Magnetization steps of spins 3/2 on a ring of 9 with one edge capped

All 10 sites have spin s = 3/2. H = Σ J Sᵢ·Sⱼ over 11 bonds:
J = 1 on 1–2, 1–9, 1–10, 2–3, 2–10, 3–4, 4–5, 5–6, 6–7, 7–8, 8–9
Bound the lowest energy E(S) of each total spin. With M the total Sᶻ, which M are provably the ground state's in H − hM?

Bounds on E(S) are rounded outwards (lower ones down, upper ones up), and the largest ε is rounded up. Gaps, steps and percentages come from the printed numbers.

The polarized state has E(15) = 11×2.25 = 24.75. A magnon Σ uᵢS⁻ᵢ lowers this by ε if εuᵢ = Σⱼ J sⱼ(uᵢ − uⱼ). Here Σⱼ J sⱼ is 4.5 on {1,2} and 3 on {3…10}, which leads to ε(ε − 6)(ε² − (9/2)ε + 9/4)(ε² − (15/2)ε + 45/4)(ε⁴ − 15ε³ + (297/4)ε² − 135ε + 1053/16) = 0. The largest ε is the top root of ε⁴ − 15ε³ + (297/4)ε² − 135ε + 1053/16, just under 6.7433. With each spin split into 2s spins 1/2, magnons are bosons whose hard cores and SᶻSᶻ repulsion (J > 0) only raise the energy, so E(15 − k) ≥ 24.75 − 6.7433k, and ε is the saturation field.

For S = 5, split H − 2.5M into solvable pieces, whose minima add up to a lower bound. S(A) sums the spins on the sites A, and a ⊗ b → c gives the sizes of two spins and of their sum. M′ is a piece's own M:
  S₁·S₉ − M′ is least at 3/2 ⊗ 3/2 → 0: −3.75 − 1×0 = −3.75; likewise S₂·S₃
  S₃·S₄ − 1.5M′ is least at 3/2 ⊗ 3/2 → 1: −2.75 − 1.5×1 = −4.25; likewise S₈·S₉
  S₄·S₅ − M′ is least at 3/2 ⊗ 3/2 → 0: −3.75 − 1×0 = −3.75; likewise S₇·S₈
  0.8 S₅·S₆ − M′ is least at 3/2 ⊗ 3/2 → 1: 0.8×(−2.75) − 1×1 = −3.2; likewise S₆·S₇
  0.2 S₆·S(5,7) − 0.5M′ is least at 3/2 ⊗ 3 → 3/2: 0.2×(−6) − 0.5×(3/2) = −1.95
  0.5 S(1,2,10)² − 1.5M′ is least at spin 1/2: 0.5×0.75 − 1.5×(1/2) = −0.375
Bonds in several pieces get their full J: 0.8 + 0.2 = 1 on 5–6 (and bonds equivalent by symmetry). The pieces' fields total 1.5 + 1 = 2.5 on 1, 2, 3, 4, 8, 9; 2×1 + 0.5 = 2.5 on 5, 6, 7; 1.5 on 10. The field missing on single spins costs at most 1×(3/2) = 1.5. Subtract the squares' s(s+1) terms, 5.625. The sum is −2×3.75 − 2×4.25 − 2×3.75 − 2×3.2 − 1.95 − 0.375 − 1.5 − 5.625 = −39.35, so at M = S, E(S) ≥ −39.35 + 2.5S.

A moment bound minimizes ⟨H⟩ requiring only ⟨O†O⟩ ≥ 0 for spin polynomials O of a given degree (at degree 3, scalars and vectors on connected sites), and that S² acts as S(S+1) in the moments used. From degree 2 it also uses two facts about a sector's lowest state: ⟨[H, Sᵢ·Sⱼ×Sₖ]⟩ = 0, and ⟨[O, [H, O]]⟩ ≥ 0 for O = Σ c Sᵢ·Sⱼ. At S = 5 the sizes are 25 (<0.1 s), 560 (0.4 s) and 1280 (1 s) moments. Certified bounds on E(S), with the pieces retuned for each S:
S | multiplets | magnons ≥ | pieces ≥ | degree 1 ≥ | degree 2 ≥ | degree 3 ≥ | trial ≤
14 | 9 | 18.006 | 17.250 | 6.721 | 17.900 | 18.006 | 18.007
13 | 45 | 11.263 | 10.750 | 1.013 | 11.714 | 11.981 | 12.086
12 | 165 | 4.520 | 4.750 | −4.264 | 6.003 | 6.308 | 6.568
11 | 485 | −2.224 | −1.250 | −9.111 | 0.741 | 1.089 | 1.501
10 | 1197 | −8.967 | −6.789 | −13.531 | −4.076 | −3.703 | −3.253
9 | 2553 | −15.710 | −11.536 | −17.524 | −8.449 | −8.065 | −7.544
8 | 4785 | −22.454 | −15.750 | −21.094 | −12.377 | −11.994 | −11.408
7 | 7965 | −29.197 | −19.750 | −24.242 | −15.858 | −15.485 | −14.891
6 | 11,845 | −35.940 | −23.750 | −26.972 | −18.890 | −18.534 | −17.920
5 | 15,753 | −42.683 | −26.850 | −29.290 | −21.464 | −21.134 | −20.544
4 | 18,657 | −49.427 | −29.250 | −31.202 | −23.574 | −23.279 | −22.778
3 | 19,425 | −56.170 | −29.250 | −32.717 | −25.216 | −24.964 | −24.571
2 | 17,225 | −62.913 | −29.250 | −33.842 | −26.403 | −26.194 | −25.916
1 | 11,925 | −69.657 | −29.250 | −34.587 | −27.157 | −26.978 | −26.803
0 | 4269 | −76.400 | −29.250 | −34.261 | −27.295 | −27.111 | −27.011

Relative to the spectrum's width, about 24.75 + 27.011 = 51.761, the worst gaps to the trial energies are 95.4% for magnons (at S = 0), 13% for pieces (at S = 4), 22% for degree 1 (at S = 14), 1.9% for degree 2 (at S = 6) and 1.2% for degree 3 (at S = 6).

M = S is lowest wherever its trial energy − hS is below the lower bound − hS′ of every other spin S′. That proves these steps below saturation:
  M = 0 between h = 0 and −26.978 + 27.011 = 0.033
  M = 1 between h = −26.803 + 27.111 = 0.308 and −26.194 + 26.803 = 0.609
  M = 13 between h = 12.086 − 6.308 = 5.778 and 18.006 − 12.086 = 5.92
  M = 14 between h = 18.007 − 11.981 = 6.026 and 24.75 − 18.007 = 6.743
The widest of these, at 14/15 of the full M, spans 11% of the saturation field. The table leaves M = 2, 3, 4, 5, 6, 7, 8, 9, 10, 11 and 12 undecided.